Weighted clusters for the spin-1 Heisenberg model on a 1/9-depleted kagome lattice, J = (1, 1, 1, 1)

Spins 1 sit on an infinite kagome lattice with 1/9 of its sites removed. Its 2D cell has eight sites (A1, A2, B1, B2, C1 to C4), and C4(−1,0) is C4 shifted by (−1,0) cells. Each cell's 14 bonds form four symmetry classes:
class 1, J₁ = 1: C1–C3, C2–C4 (making dimers)
class 2, J₂ = 1: A1–C1, A1–C4(−1,0), A2–C2, A2–C3(0,−1) (making three-site paths)
class 3, J₃ = 1: B1–C1, B1–C2, B2–C3, B2–C4 (making three-site paths)
class 4, J₄ = 1: A1–B1, A1–B2(−1,0), A2–B1, A2–B2(0,−1) (making chains)
H = Σ J Sᵢ·Sⱼ counts each bond once, with ħ = 1. Bound the ground-state energy per site, e.

Bounds are rounded outwards (lower ones down, upper ones up). Unless stated otherwise, gaps and percentages come from the printed numbers.

Let c₁, c₂, c₃, c₄ be the means of ⟨S·S⟩ over each class. Then e = 0.25 c₁ + 0.5 c₂ + 0.5 c₃ + 0.5 c₄. Adding angular momenta shows c₁ ≥ −2 on a bond and c₂ + c₃ + c₄ ≥ −3 on a triangle (A1, B1, C1). Multiplying by 0.25 and 0.5 and summing gives e ≥ −2.0000.

Any state bounds e from above. These repeat a unit along the given cell vectors, perhaps with commuting or disjoint gates on top, so that interval arithmetic can evaluate them on the infinite lattice.
optimized unit | repeated by | e ≤
eight unentangled spins | (1,0) (0,1) | −1 + 10⁻⁶
eight spins with 14 commuting gates exp(−iθSᶻSᶻ), one a bond, in local axes | (1,0) (0,1) | −1.2511
one 10-site and one 6-site cluster | (1,0) (1,−2) | −1.2597
one 10-site and one 6-site cluster joined by three 3-site and one 2-site gate | (1,0) (1,−2) | −1.3417

For Anderson's cluster bound, spread one cell's total couplings, 2 for c₁, 4 for c₂, 4 for c₃ and 4 for c₄, over the matching terms in a cluster, to make an operator W. Averaged over its symmetry copies, ⟨W⟩ = 8e in the ground state, so e ≥ λ/8 for its lowest eigenvalue λ. The weights can be tuned, and other terms added with weights that cancel over equivalent places, since neither changes that average. These are five of 35 clusters tried with tuned weights, each the best trade-off of bound and simplicity in its size range, except IV, picked as a weaker contrast:
I, C1 with its three neighbours and one further site: C1, A1, B1, C3, B2(−1,0)
II, C1 with its three neighbours and two further sites: C1, A1, B1, C3, B2(−1,0), C4(−1,0)
III, a triangle with four of its five neighbours and one further site: A1, B1, C1, C4(−1,0), B2(−1,0), C2, A2, C4
IV, a class-1 bond with its four neighbours and two further sites: C1, C3, B1, B2, A1, A2(0,1), C2, C4
V, a triangle with its five neighbours and one further site: A1, B1, C1, C4(−1,0), B2(−1,0), C2, A2, C3, C4

The table has certified lower bounds on e, with the number of free weights in brackets. The gap is from a row's best bound to the best trial state's energy, relative to that energy's magnitude, 1.3417.
cluster | sites | bonds by class | equal weights | tuned weights | added pair terms | added four-site terms | gap | seconds
I | 5 | 1+1+1+2 | −1.8549 | −1.6374 (1) | −1.5695 (2) | none free | 17% | 0.1
II | 6 | 1+2+2+2 | −1.6140 | −1.5636 (3) | −1.5495 (8) | −1.5493 (14) | 15% | 0.3
III | 8 | 1+3+3+3 | −1.6118 | −1.5224 (6) | −1.4974 (16) | −1.4954 (28) | 11% | 2
IV | 8 | 2+2+4+2 | −1.9364 | −1.6352 (2) | −1.5981 (6) | −1.5935 (16) | 19% | 1
V | 9 | 2+3+3+3 | −1.5683 | −1.4971 (7) | −1.4798 (28) | not run | 10% | 7
On V, tuned weights close 31% of the gap from −1.5683 and added pair terms 7.6%. The 6 sites of II beat the 8 of IV by 0.0442.

Number the sites of V from 1 to 9. Each row's terms share its weight evenly.
for | terms | equal weight | mean in a ground state of that W | tuned weight
c₁ | 3–8 | 1 | −1.711 | 0.89
c₁ | 6–9 | 1 | −1.458 | 1.11
c₂ | 1–3 | 4/3 | −0.505 | 2.04
c₂ | 1–4 | 4/3 | −0.895 | 0.63
c₂ | 6–7 | 4/3 | −0.939 | 1.33
c₃ | 2–3 | 4/3 | −0.785 | 2.08
c₃ | 2–6 | 4/3 | −0.505 | 1.65
c₃ | 4–5 | 4/3 | −1.000 | 0.27
c₄ | 1–2 | 4/3 | −0.564 | 2.04
c₄ | 1–5 | 4/3 | −0.895 | 0.63
c₄ | 2–7 | 4/3 | −0.944 | 1.33
Equal weights let c₃ be −1.000 on 4–5 but −0.505 on the equivalent 2–6. Tuning gives these two terms the weights 0.27 and 1.7, and both means become −0.664 in a mixture of the tuned W's lowest states. For total Sᶻ = 0, 1, 2, 3, 4, W's lowest levels are −11.9775, −11.9775, −11.9714, −11.5226, −10.8363, and no other sector goes below the least of them. With these rounded weights, interval Cholesky factorization proves W ≥ −11.9775, so e ≥ −1.4972. The table's −1.4971 comes from a separate certificate, with the weights tuned to seven decimals.

That optimum still tells apart operators that the lattice makes equivalent. Added terms equalize the sets (a), (b) and (c) in turn, each the best of up to four tried, using five of the 21 further free weights.
set | added terms | mean just before its turn | weight
(a) | (S·S)² on 2–3 | 1.491 | −0.01
(a) | (S·S)² on 2–6 | 1.540 | 0.22
(a) | (S·S)² on 4–5 | 1.000 | −0.21
(b) | (S·S)² on 1–2 | 1.543 | 0.19
(b) | (S·S)² on 1–5 | 1.583 | 0.08
(b) | (S·S)² on 2–7 | 1.331 | −0.27
(c) | S·S on 1–9 | −0.246 | 0.09
(c) | S·S on 7–8 | −0.473 | −0.09
The eleven earlier weights are now 0.86, 1.14, 1.77, 0.89, 1.34, 1.81, 1.82, 0.37, 1.98, 0.93, 1.09. With this rounding, W ≥ −11.8525, so e ≥ −1.4816, a gain of 0.0156. With unrounded weights, the three steps bring 60.6%, 30.8% and 8.6% of the gain. The table's −1.4798 comes from a separate certificate, with all 28 free weights tuned to seven decimals.

The best lower bound is the table's entry for V with added pair terms, whose certificate isn't printed. So −1.4798 ≤ e ≤ −1.3417, which is 0.3417 to 0.4798 below the unentangled state's −1. Diagonalizing 8 sites with periods (1,0) (0,1) gives an uncertified −1.4818, which the lower bound rules out for the infinite lattice.
uncertified mean | optimum of cluster V | best trial state | difference × coefficient in e
c₁ | −1.5382 | −1.3980 | 0.0351
c₂ | −0.7030 | −0.6249 | 0.0391
c₃ | −0.6804 | −0.7032 | −0.0114
c₄ | −0.8069 | −0.6565 | 0.0752
The last column adds up to 0.1380, which differs from cluster V's gap of 0.1381 owing to rounding.

Retuning cluster III, without added terms, at other values of J₃ gives these bounds, beside its uncertified means:
J₃ | e ≥ | c₁ | c₂ | c₃ | c₄
0.25 | −1.5297 | −1.74 | −1.11 | 0.80 | −1.27
0.5 | −1.4472 | −1.82 | −0.97 | 0.42 | −1.22
0.75 | −1.4471 | −1.67 | −0.84 | −0.39 | −0.93
1.25 | −1.6212 | −1.46 | −0.79 | −0.85 | −0.66
1.5 | −1.7350 | −1.40 | −0.74 | −0.97 | −0.56
2 | −2.0303 | −1.23 | −0.81 | −1.33 | 0.03
Used as a trial state at another J₃, the original ground state has energy e + (0.5 c₃)(J₃ − 1), which can't be below that row's bound. Since e ≤ −1.3417, J₃ = 2 gives c₃ ≥ (−2.0303 + 1.3417)/0.5 ≥ −1.378 and J₃ = 0.5 gives c₃ ≤ (−1.4472 + 1.3417)/(−0.25) ≤ 0.422.